Ising model on the ABC-stacked kagome lattice, with J₁, J₂, J₃, J₃′, J₄ and h

The infinite ABC-stacked kagome lattice has sites (3,0,0), (1,1,0), (0,1,1), repeated with periods (2,0,1), (0,2,−1) and (−2,2,1), with metric R² = x² + xy + y² + 4z². Each site has a spin σ = ±1, and H = Σ J σᵢσⱼ − Σ h σᵢ, counting each pair once, with couplings labelled by symmetry class.

class | R² | example | pairs per site
1 | 3 | (3,0,0) to (1,1,0) | 2
2 | 5 | (1,1,0) to (0,1,1) | 2
3 | 8 | (−2,1,0) to (0,1,1) | 2
3′ | 8 | (0,3,0) to (0,1,1) | 1
4 | 9 | (3,0,0) to (0,3,0) | 2

Bound the ground-state energy per site, E₀, for (J₁, J₂, J₃, J₃′, J₄, h) = (10, 8, 4, 8, −4, 49), (5, −1, 3, 3, −3, 32), (5, 2, 1, −1, −2, 24) and (4, 2, 1, 1, 1, 29).

With spatial averages M = ⟨σ⟩ and C = ⟨σᵢσⱼ⟩, the energy per site is E = 2J₁C₁ + 2J₂C₂ + 2J₃C₃ + J₃′C₃′ + 2J₄C₄ − hM. An inequality that holds in every state of a small cluster can be averaged over all the cluster's symmetry images. That makes it a linear constraint on these moments in any configuration, periodic or not. Below, a, b, c, … are the values on a cluster's sites, in order, and brackets give the classes of their pairs. Each step adds a constraint that the last optimum violates, and minimizes E again. The steps were picked from a wider search, with the final certificate known.

For (10, 8, 4, 8, −4, 49), E = −49M + 20C₁ + 16C₂ + 8C₃ + 8C₃′ − 8C₄. Term by term, E ≥ −109 at the moments (M, C₁, C₂, C₃, C₃′, C₄) = (1, −1, −1, −1, −1, 1).
On the pair a (3,0,0), b (1,1,0) [in class 1], L₁ = ⟨(1−a)(1−b)⟩ = 1 − 2M + C₁ ≥ 0. It was −2 at the last optimum; now linear programming gives E ≥ −69 at (1, 1, −1, −1, −1, 1).
On (0,3,0), (0,1,1) [in class 3′], L₂ = ⟨(1−a)(1−b)⟩ = 1 − 2M + C₃′ ≥ 0. It was −2; now E ≥ −60 at (0, −1, −1, −1, −1, 1).
On the triangle a (1,1,0), b (0,1,1), c (1,2,1) [bc in class 1; ab, ac in 2], ⟨(a+b+c)²⟩ = 3 + 2C₁ + 4C₂ ≥ 1, as the sum is odd, so L₃ = 1 + C₁ + 2C₂ ≥ 0. It was −2; now E ≥ −53 at (1, 1, −1, −1, 1, 1).
On (−2,1,0), (0,1,1) [in class 3], L₄ = ⟨(1−a)(1−b)⟩ = 1 − 2M + C₃ ≥ 0. It was −2; now E ≥ −44 at (0, −1, 0, −1, −1, 1).
On (−2,1,0), (1,1,0), (0,1,1) [bc in 2; ac in 3; ab in 4], (a−b+c)² ≥ 1 gives L₅ = 1 − C₂ + C₃ − C₄ ≥ 0. It was −1; now E ≥ −125/3 at (1/3, −1/3, −1/3, −1/3, −1/3, 1).
On the tetrahedron a (1,1,0), b (0,3,0), c (0,1,1), d (1,2,1) [ab, cd in 1; ac, ad, bd in 2; bc in 3′], ⟨(a+b+c+d−1)²⟩ = 5 − 8M + 4C₁ + 6C₂ + 2C₃′ ≥ 1, so L₆ = 2 − 4M + 2C₁ + 3C₂ + C₃′ ≥ 0. It was −4/3; now E ≥ −65/2 at (1/2, 0, 0, 0, 0, 1).
On a (1,1,0), b (−1,2,0), c (0,3,0), d (0,1,1), e (1,2,1) [ab, ac, bc, de in 1; ad, ae, bd, ce in 2; be, cd in 3′], ⟨(a+b+c+d+e−2)²⟩ = 9 − 20M + 8C₁ + 8C₂ + 4C₃′ ≥ 1, so L₇ = 2 − 5M + 2C₁ + 2C₂ + C₃′ ≥ 0. It was −1/2; now E ≥ −31 at (1/3, −1/3, −1/3, −1/3, 1, 1).
On the rectangle a (2,−1,0), b (1,1,0), c (1,−1,1), d (0,1,1) [ab, cd in 1; ac, bd in 2; ad, bc in 3], ⟨(a+b+c+d−1)²⟩ = 5 − 8M + 4C₁ + 4C₂ + 4C₃ ≥ 1, so L₈ = 1 − 2M + C₁ + C₂ + C₃ ≥ 0. It was −2/3; now E ≥ −57/2 at (1/2, 0, 0, 0, 1/2, 1).
On the tetrahedron a (0,3,0), b (0,1,1), c (3,1,1), d (3,0,0) [cd in 2; ab in 3′; bc, da in 4], one of a = b, b = c, c ≠ d, d = a must fail. Their failure rates obey (1 − C₃′)/2 + 2(1 − C₄)/2 + (1 + C₂)/2 ≥ 1, or L₉ = 2 + C₂ − C₃′ − 2C₄ ≥ 0. It was −1/2; now E ≥ −85/3 at (1/3, 1/3, −1/3, −1/3, −1/3, 1).
The certificate is E + 85/3 = (1/3)L₄ + (35/6)L₅ + (3/4)L₆ + (25/3)L₇ + (11/6)L₈ + (13/12)L₉, in which no term is negative. From above, a search of periodic cells suggests σ = −1 only where 2x − z ≡ 0, 2 mod 6 (18-site cell). Per cell 12 of 36, 24 of 36, 24 of 36, 12 of 18 and 0 of 36 pairs are antiparallel, which matches the optimum, so E₀ = −85/3.
Relative to the ordering energy (a uniformly random configuration’s energy minus this one’s), 85/3, the gap went 285%, 144%, 112%, 87%, 55%, 47%, 15%, 9.4%, 0.59%, 0, and dropping one constraint reopens it to 13% (L₅), 15% (L₇), 5.2% (L₈) or 0.59% (L₉). Dropping just L₄ or L₆ costs nothing. For general couplings the multipliers are (2J₂ + 2J₃ + J₃′ + h − 8J₁)/3 on L₄, (2J₁ − 2J₂ + 4J₃ + 5J₃′ − 6J₄ − h)/6 on L₅, (6J₂ + 4J₃ + 5J₃′ − 6J₁ − 2J₄ − h)/4 on L₆, (4J₁ − 4J₂ − 4J₃ − 2J₃′ + h)/3 on L₇, (14J₁ − 2J₂ + 4J₃ − 7J₃′ + 6J₄ − h)/6 on L₈ and (2J₂ + h − 2J₁ − 4J₃ − 5J₃′ − 6J₄)/12 on L₉. Varying h alone, the proof holds for 48 ≤ h ≤ 52.

For (5, −1, 3, 3, −3, 32), E = −32M + 10C₁ − 2C₂ + 6C₃ + 3C₃′ − 6C₄. With L₁ to L₉, E ≥ −109/5 at (3/5, 1/5, 1/5, 1/5, 1/5, 1).
On the octahedron a (1,1,0), b (−1,2,0), c (0,3,0), d (0,1,1), e (1,2,1), f (−1,3,1) [ab, ac, bc, de, df, ef in 1; ad, ae, bd, bf, ce, cf in 2; af, be, cd in 3′], ⟨(a+b+c+d+e+f−3)²⟩ = 15 − 36M + 12C₁ + 12C₂ + 6C₃′ ≥ 1, so L₁₀ = 7 − 18M + 6C₁ + 6C₂ + 3C₃′ ≥ 0. It was −4/5; now E ≥ −65/3 at (2/3, 1/3, 1/3, 1/3, 1/3, 1).
The certificate is E + 65/3 = 9L₁ + (5/2)L₂ + 3L₄ + 3L₅ + (1/6)L₁₀ + 3(1 − C₄). Take σ = −1 only where 2x − z ≡ 0 mod 6 (18-site cell). Per cell 12 of 36, 12 of 36, 12 of 36, 6 of 18 and 0 of 36 pairs are antiparallel, which matches the optimum, so E₀ = −65/3.
Relative to the ordering energy, 65/3, the gap went 0.62%, 0, and dropping one constraint reopens it to 28% (L₁), 15% (L₂), 9.2% (L₄), 25% (L₅) or 0.62% (L₁₀). As C₃ = 1/3 − L₁ − (1/2)L₂ + L₅ + (1/6)L₁₀ − (1 − C₄), any configuration within ε of E₀ has 1/3 − (1/3)ε ≤ C₃ ≤ 1/3 + ε.

For (5, 2, 1, −1, −2, 24), E = −24M + 10C₁ + 4C₂ + 2C₃ − C₃′ − 4C₄. With L₁ to L₁₀, E ≥ −185/12 at (11/24, −1/12, 1/12, −1/12, 5/12, 5/6).
On the parallelogram a (0,1,1), b (0,3,0), c (3,0,0), d (3,−2,1) [cd in 3; ab in 3′; bc, da in 4], one of a = b, b = c, c ≠ d, d = a must fail. Their failure rates obey (1 − C₃′)/2 + 2(1 − C₄)/2 + (1 + C₃)/2 ≥ 1, or L₁₁ = 2 + C₃ − C₃′ − 2C₄ ≥ 0. It was −1/6; now E ≥ −46/3 at (1/2, 0, 0, 0, 2/3, 2/3).
On a (2,−1,0), b (3,0,0), c (1,1,0), d (1,−1,1), e (0,1,1), f (1,2,1), add these lines, whose means follow the arrows:
  −(d + f) − 2(a + b + c + e) → −10M
  ab + ac + bc + de → 4C₁
  2ad + ce + cf → 4C₂
  ae + bf → 2C₃
  −2df → −2C₄
  be − af → 0, in a further class 5, with R² = 11
Over 2⁶ states the least sum is −6, so L₁₂ = 3 − 5M + 2C₁ + 2C₂ + C₃ − C₄ ≥ 0. It was −1/6; now E ≥ −137/9 at (5/9, 1/9, 1/9, 1/9, 5/9, 7/9).
The certificate is E + 137/9 = (22/3)L₁ + L₄ + (4/3)L₉ + (2/9)L₁₀ + (1/3)L₁₁ + (2/3)L₁₂. Take σ = −1 only at (1,1,0), (1,4,0), (1,4,3), (0,1,4), with periods (2,0,−2), (4,0,2), (0,6,0) (18-site cell). Per cell 16 of 36, 16 of 36, 16 of 36, 4 of 18 and 4 of 36 pairs are antiparallel, which matches the optimum, so E₀ = −137/9.
Relative to the ordering energy, 137/9, the gap went 1.3%, 0.73%, 0, and dropping one constraint reopens it to 47% (L₁), 2.9% (L₄), 2.9% (L₉), 1.2% (L₁₀), 0.22% (L₁₁) or 0.73% (L₁₂). For general couplings the multipliers are (2J₁ − 4J₂ − 4J₃ − 4J₃′ + 2J₄ + h)/3 on L₁, (2J₄ + h − 4J₁ − 2J₃′)/2 on L₄, (2J₂ + 2J₄ + h − 4J₁ − 4J₃ − 4J₃′)/3 on L₉, (8J₃′ + h − 4J₁ − 4J₂ − 4J₃ − 10J₄)/18 on L₁₀, (4J₁ − 8J₂ + 4J₃ + 10J₃′ − 14J₄ − h)/6 on L₁₁ and (4J₁ + 4J₂ + 4J₃ − 2J₃′ + 4J₄ − h)/3 on L₁₂. Varying h alone, the proof holds for 22 ≤ h ≤ 26. Below 22 the structure is beaten by σ = −1 only where y ≡ 0 mod 3 (9-site cell), with moments (1/3, −1/3, 1/9, 1/9, 1/9, 1). Above 26 it is beaten by σ = −1 only where 2x − z ≡ 0 mod 6 (18-site cell), with moments (2/3, 1/3, 1/3, 1/3, 1/3, 1).

For (4, 2, 1, 1, 1, 29), E = −29M + 8C₁ + 4C₂ + 2C₃ + C₃′ + 2C₄. With L₁ to L₁₂, E ≥ −56/3 at (1, 1, 1/3, 1, 1, −1).
On (1,1,0), (0,1,1) [in class 2], L₁₃ = ⟨(1−a)(1−b)⟩ = 1 − 2M + C₂ ≥ 0. It was −2/3; now E ≥ −49/3 at (2/3, 1/3, 1/3, 1/3, 1/3, −1).
On (3,0,0), (0,3,0) [in class 4], L₁₄ = ⟨(1−a)(1−b)⟩ = 1 − 2M + C₄ ≥ 0. It was −4/3; now E ≥ −83/6 at (1/2, 0, 0, 0, 2/3, 0).
On a (3,0,0), b (1,1,0), c (0,3,0), d (0,1,1), e (3,1,1), f (1,2,1), add:
  −(c + d) − 2(a + b + e + f) → −10M
  ab + bc + df + ef → 4C₁
  ae + bf → 2C₂
  af + be → 2C₃
  −cd → −C₃′
  ac + de → 2C₄
Over 2⁶ states the least sum is −5, so L₁₅ = 5 − 10M + 4C₁ + 2C₂ + 2C₃ − C₃′ + 2C₄ ≥ 0. It was −2/3; now E ≥ −124/9 at (5/9, 1/9, 1/9, 1/9, 5/9, 1/9).
The certificate is E + 124/9 = (11/2)L₁ + (11/6)L₄ + (13/36)L₁₀ + (5/3)L₁₃ + (11/6)L₁₄ + (1/12)L₁₅. Take σ = −1 only at (1,1,0), (−1,0,1), (2,3,1), (2,1,2), with periods (4,−2,0), (0,4,−2), (2,4,2) (18-site cell). Per cell 16 of 36, 16 of 36, 16 of 36, 4 of 18 and 16 of 36 pairs are antiparallel, which matches the optimum, so E₀ = −124/9.
Relative to the ordering energy, 124/9, the gap went 35%, 19%, 0.40%, 0, and dropping one constraint reopens it to 29% (L₁), 8.9% (L₄), 1.6% (L₁₀), 4.8% (L₁₃), 16% (L₁₄) or 0.40% (L₁₅). The simpler choice of σ = −1 only at (1,1,0), with periods (2,2,0), (−2,4,0), (0,2,2) (6-site cell) has moments (2/3, 1/3, 1/3, 1/3, 1/3, 1/3), so the certificate's nonzero term is L₁₅ = 4/3, and it lies (1/12)·(4/3) = 1/9 above the lower bound.

The searches whose results were kept took 1 s.